A bulk donor with Rashba coupling, in a Zeeman field

In effective atomic units, H = ½p² + (σ_xp_y − σ_yp_x) − ½σ_z − 1/r, with Pauli matrices σ. Enclose E, the lowest level with J_z = L_z + σ_z/2 = 1/2 and odd parity in z, in the 3D continuum.

Bounds, including intermediate ones, are rounded outwards (lower ones down, upper ones up). Gaps and percentages come from the printed numbers.

Without the attraction, H₀ has the lowest band ½p² − √(p_y² + p_x² + 0.5²). At its minimum the spin makes an angle with the field whose cosine is 0.5, and the energy is E₀ = −1²/2 − 0.5²/2 = −0.625.

Absorbing the coupling into a matrix gauge field costs at most (1 + 1)/2, so the diamagnetic inequality in z > 0 gives E ≥ −0.125 − 1 − 0.5 = −1.625. Giving 0.17p² to the attraction puts its lowest level in this sector, n = 2, at −0.125/0.34. Then the band of H₀ − 0.17p² starts at −1²/1.32 − 0.66·0.5²/2 ≥ −0.8401. Together, E ≥ −1.2078. From above, the trial function r e^(−λr) with nℓ, m, spin = 2p, 0, ↑ has ⟨H⟩ = 0.5λ² − 0.5λ − 0.5, and λ = 0.5 gives E ≤ −0.625.

To prove E ≥ ε, show that H − ε has no negative eigenvalue. For a share t of the kinetic energy, write H − ε = [t(p² + λ²)/2 − 1/r] + W. The bracket is diagonal in the Sturmians, which are Coulomb functions with the common exponent λ and ⟨1/r⟩ = 1. Its entries are tλn − 1, with n = radial nodes + ℓ + 1, so only the first few are negative. If W ≥ 0, then W ≥ WP(PWP)⁻¹PW for any projector P (Aronszajn), and with P on a few Sturmians that leaves a finite matrix. For one function φ, with w = ⟨s, Wφ⟩ on each Sturmian s, the determinant changes sign, so that one negative eigenvalue is lifted, if ⟨φ, Wφ⟩ + Σw²/(tλn − 1) < 0. Sturmians left out of a table have w = 0.

Take t = 0.27, λ = 1.5 and ε = −1.09. Then the band of H₀ − 0.135p² starts at −1²/1.46 − 0.73·0.5²/2 ≥ −0.77619. That is at least ε + tλ²/2 = −0.78625, so W ≥ 0. For the single Sturmian φ with nℓ, m, spin = 2p, 0, ↑,
  Wφ = [2.19/r − 0.035 + (σ_xp_y − σ_yp_x) − ½σ_z]φ.
The table has each operator's element between s and φ at λ = 1. By scaling, w is their sum with the weights −0.035/1.5 ≈ −0.023333, 1 and −0.5/1.5 ≈ −0.33333, plus 2.19 for s = φ.
s (nℓ, m, spin) | overlap | σ_xp_y − σ_yp_x | σ_z | w | tλn − 1 | w²/(tλn − 1)
2p, 0, ↑ | 2 | 0 | 2 | 1.4767 | −0.19 | −11.477
3p, 0, ↑ | −1 | 0 | −1 | 0.35666 | 0.215 | 0.59166
3d, 1, ↓ | 0 | −√2 | 0 | −1.4142 | 0.215 | 9.3021
The last column and ⟨φ, Wφ⟩ = 1.4767 add up to −0.11 < 0. That lifts the bracket's only negative entry, so E ≥ −1.09.

Now P takes all Sturmians with n ≤ N. The upper bound is Rayleigh–Ritz's in the same shells, with its own λ, and both are checked in interval arithmetic.
N | functions | λ | t | lower | upper | gap/binding | seconds, given λ
2 | 1 | 1.4 | 0.29 | −1.10 | −0.62 | 2.2 | 0.009
3 | 3 | 1.2 | 0.26 | −0.96 | −0.757 | 0.93 | 0.009
4 | 6 | 1.3 | 0.21 | −0.912 | −0.801 | 0.51 | 0.009
6 | 15 | 1.3 | 0.174 | −0.857 | −0.8361 | 0.096 | 0.01
8 | 28 | 1.3 | 0.166 | −0.8450 | −0.8421 | 0.013 | 0.01
11 | 55 | 1.3 | 0.165 | −0.843326 | −0.843222 | 4.8e-4 | 0.02
15 | 105 | 1.3 | 0.165 | −0.84327392 | −0.84327281 | 5.1e-6 | 0.03
21 | 210 | 1.3 | 0.16 | −0.84327341427 | −0.84327341329 | 4.5e-9 | 0.04
λ and t are only roughly tuned in each row, so a row can do worse than an earlier bound. The binding energy obeys 0.21827341329 ≤ E₀ − E ≤ 0.21827341427, and relative gaps use its lower end. The earlier lower bounds fall short of the best upper one by 358% (diamagnetic inequality), 167% (shared kinetic energy) and 113% (one-function projection).

Perturbation theory from −1/8 adds −0.5 at first order, and −1 (ℓ = 2) at second order. Its total, −1.625, is below the best lower bound by 358% of the binding energy.

Keeping only the lowest angular momenta, at N = 11 and the same λ, with t searched afresh:
max ℓ | its weight in ψ at N = 21 (uncertified) | lower | upper
1 | 0.5071 | −1.10 | −0.62
2 | 0.1673 | −0.96 | −0.758
3 | 0.2205 | −0.910 | −0.803
4 | 0.0471 | −0.867 | −0.828
5 | 0.0424 | −0.856 | −0.8369

The best Ritz function's moments (uncertified), with the first trial's in brackets, are ⟨1/r⟩ ≈ 0.395 (0.250), ⟨r⟩ ≈ 3.16 (5.00), ⟨σ_xp_y − σ_yp_x⟩ ≈ −0.738 (0) and ⟨σ_z⟩ ≈ 0.553 (1.00).

Other levels, bounded the same way:
sector | level | lower | upper | level − E ≥ | ≤
J_z = 1/2, even in z | 1 | −1.44303 | −1.44302 | −0.59976 | −0.59974
J_z = −1/2, even in z | 1 | −1.20728 | −1.20721 | −0.36401 | −0.36393
J_z = 3/2, even in z | 1 | −0.99455 | −0.99454 | −0.15128 | −0.15126

The sector's lowest level of H + gσ_z is concave in g, and its slope is the mean ⟨σ_z⟩. So the chords between lower bounds at ±g and E ≤ −0.84327341329 enclose that mean.
g | lower at g | lower at −g | mean ≥ | ≤
0.1 | −0.79278287019 | −0.90318786305 | 0.504 | 0.600
0.01 | −0.83778582035 | −0.84885556700 | 0.5487 | 0.5583
0.002 | −0.84216830246 | −0.84438230857 | 0.5525 | 0.5545